Elementary eigenfunctions of an electron and the charges 5 and −3 at E = −1/2

An electron in ℝ³ has H = −½Δ − 5/r_A + 3/r_B in atomic units, with A and B fixed R apart. In ξ = (r_A+r_B)/R and η = (r_B−r_A)/R, some eigenfunctions are an exponential times a polynomial. At which distances does that happen for axial angular momentum 1 and energy −1/2? Which levels are these, and what bounds follow at other R?

Bounds are rounded outwards (lower ones down, upper ones up). Slacks come from the printed bounds.

Put p = (1/2)R and ψ = (x+iy)f(ξ)g(η), with AB along z. Then 2r_Ar_B(H + 1/2) acts on fg as X + Y, where
X = −(ξ²−1)∂² − 4ξ∂ + p²(ξ²−1) − 4pξ and Y = −(1−η²)∂² + 4η∂ + p²(1−η²) − 16pη,
the last coefficients being R times the charges' sum 2 and difference 8. A solution needs Xf = αf and Yg = −αg. With s = ξ − 1, X acts as follows on the powers of s that multiply e^(−ps):
1 → 0.
So it keeps polynomials of degree 0. In w = −η − 1, −Y has the same form, and keeps those of degree 6:
1 → −12p − 12pw,
w → −4 + (−8p − 4)w − 10pw²,
w² → −12w + (−4p − 10)w² − 8pw³,
w³ → −24w² − 18w³ − 6pw⁴,
w⁴ → −40w³ + (4p − 28)w⁴ − 4pw⁵,
w⁵ → −60w⁴ + (8p − 40)w⁵ − 2pw⁶,
w⁶ → −84w⁵ + (12p − 54)w⁶.

The constant forces α = 0. The leading minors of minus the 7×7 tridiagonal matrix are
12p,
96p²,
384p³ − 480p²,
−11520p³ − 8640p²,
−46080p⁴ − 172800p³ − 241920p²,
368640p⁵ + 2304000p⁴ − 2903040p³ − 9676800p²,
−4423680p⁶ + 188282880p⁴ − 522547200p².
The last vanishes, for p ≠ 0, exactly when 16p⁴ − 681p² + 1890 = 0. That has 2 positive roots. The zeros of f on ξ > 1 and of g on |η| < 1 then say which level it is, by Sturm's theorem, and it is named after its united-atom limit.

p ≈ 1.728, R₀ in [3.4552, 3.4553], α = 0: f ≈ e^(−pξ) has no node and g ≈ (η+6.16)(η+4.19)(η+2.85)(η+1.90)(η+1.28)(η−0.74)e^(pη) has one node, so this is 3dπ.
p ≈ 6.291, R₀ in [12.582, 12.583], α = 0: f ≈ e^(−pξ) has no node and g ≈ (η+2.05)(η+1.56)(η+1.26)(η+1.07)(η−0.73)(η−0.93)e^(pη) has 2 nodes, so this is 4fπ.

By the virial theorem the product RE falls along a level as R grows. So (−1/2)R₀/R is a lower bound at every R < R₀, and an upper bound at every R > R₀. Here it is beside enclosures from long Laguerre and Legendre series with proved tails, the slack being its distance from their nearer end:
level | R | bound | enclosure | slack/(−E)
3dπ | 3.3 | E ≥ −0.5236 | [−0.4728, −0.4727] | 11%
3dπ | 3.5 | E ≤ −0.4936 | [−0.5079, −0.5078] | 2.8%
4fπ | 12 | E ≥ −0.5243 | [−0.4850, −0.4849] | 8.1%
4fπ | 13 | E ≤ −0.4839 | [−0.5100, −0.5099] | 5.1%